Vibrational levels v = 0 to 6 of ⁹Be¹³⁰Te

The ¹Σ⁺ state of ⁹Be¹³⁰Te, not rotating, is modelled in cm⁻¹ on the whole line by

H = −3.921 d²/dx² + V, V = 30530y² + 100y³ − 800y⁴ − 600y⁵, y = 1 − e⁻ˣ < 1.

Here x = 1.4(r − 2.109) for a bond length r in Å, and the reduced mass 8.4275 u gives the kinetic coefficient K = 3.921. V was fitted to CCSD(T)/def2-TZVPP energies from 1.82 to 2.50 Å (rms error 2 cm⁻¹ about its unrounded minimum) and made to keep a single well outside that range; the rounded numbers define H.

Enclose the eigenvalues E₀ < … < E₆. Could a single Morse curve have these 7 levels? All claims are about this model, not about experiment.

Bounds, including derived ones and any figure marked "at least", are rounded outwards (lower ones down, upper ones up). Unless stated otherwise, widths and differences come from the printed numbers.

A lower bound on E₆ from a trial function needs one on E₇ first. The Morse curve M = 29200y² lies under V, since V − M ≈ 1330y² + 100y³ − 800y⁴ − 600y⁵ is never negative for y ≤ 1 (Sturm's theorem). Its levels, 676.7369(v + ½) − 3.921(v + ½)², are lower bounds by the min–max principle: E₀ ≥ 337.3, E₁ ≥ 1006.2, E₂ ≥ 1667.3, E₃ ≥ 2320.5, E₄ ≥ 2965.9, E₅ ≥ 3603.4, E₆ ≥ 4233.1 and E₇ ≥ 4854.9.

As trial functions take φ_v = exp(−(87.595 − v)x − 88.09e⁻ˣ) L_v^(175.19 − 2v)(176.18e⁻ˣ), with L a Laguerre polynomial. They are the eigenfunctions of a Morse curve close to 30426(y + 5.68×10⁻⁵)², and their mean energies ε and variances σ² are rational. Kato's inequalities, ε − σ²/(β − ε) ≤ E_v ≤ ε + σ²/(ε − α) for E_(v−1) ≤ α < ε < β ≤ E_(v+1), pass each level's best bound so far to its neighbour. Going down, the first step is 4326.023017 − 4.3735/(4854.9 − 4326.023017) for E₆. Going up from E₀ ≤ 344.93560, the first step is 1028.797741 + 0.74554/683.862141 for E₁.

v | ε | σ² | lower | upper
0 | 344.935597 | 0.4086 | 344.93499 | 344.93560
1 | 1028.797741 | 0.74554 | 1028.79663 | 1028.79884
2 | 1704.532703 | 1.2625 | 1704.53081 | 1704.53458
3 | 2372.131271 | 1.5604 | 2372.12890 | 2372.13361
4 | 3031.584671 | 1.6907 | 3031.58207 | 3031.58724
5 | 3682.884560 | 2.2362 | 3682.88108 | 3682.88800
6 | 4326.023017 | 4.3735 | 4326.01474 | 4326.02982

Lehmann's method uses all functions at once: if (H − λ)(H − 4854.9) is negative on a j-dimensional space, at least j levels lie between λ and 4854.9, and as at most 7 lie below that, E_(7−j) > λ. Take exp(−(81.595 + k)x − 88.09e⁻ˣ) for k = 0, …, N − 1, which span φ₀ to φ₆ at N = 7. With Ritz values from above, the widths for some of the levels, in parts per million of the fundamental (683.9 cm⁻¹), are as follows. The first row is the table above, and the others are taken before rounding. Only the first row's time includes optimizing the exponents.

functions | E₀ | E₁ | E₃ | E₄ | E₅ | E₆ | time
one each | 0.89 | 3.2 | 6.9 | 7.6 | 10 | 22 | 600 ms
N = 7 | <0.001 | 0.0015 | 0.22 | 0.78 | 2.2 | 11 | 6 ms
N = 11 | <0.001 | <0.001 | <0.001 | <0.001 | <0.001 | 1.4 | 10 ms
N = 15 | <0.001 | <0.001 | <0.001 | <0.001 | <0.001 | <0.001 | 20 ms

For v = 3 and 4, ε is provably below E_v (by up to 9.9×10⁻⁵), so the mean alone would have been a false upper bound. The best of these enclosures for ⁹Be¹³⁰Te, rounded outwards, are:

v | E_v | E_v − 2E_(v−1) + E_(v−2)
0 | [344.93530, 344.93531] | –
1 | [1028.79723, 1028.79724] | –
2 | [1704.53239, 1704.53240] | [−8.12679, −8.12675]
3 | [2372.13128, 2372.13129] | [−8.13629, −8.13625]
4 | [3031.58477, 3031.58478] | [−8.14542, −8.14538]
5 | [3682.88406, 3682.88407] | [−8.15422, −8.15418]
6 | [4326.02069, 4326.02070] | [−8.16268, −8.16264]

A Morse spectrum has equal second differences, so these levels are not one. Extrapolating it from the lowest three gives 15E₂ − 24E₁ + 10E₀ for v = 6. That lies in [4326.20509, 4326.20558], and is too high by at least 0.18 cm⁻¹.

Gaps and ratios use the printed bounds unless stated. Intermediate decimals and uncertified values are each rounded from full precision.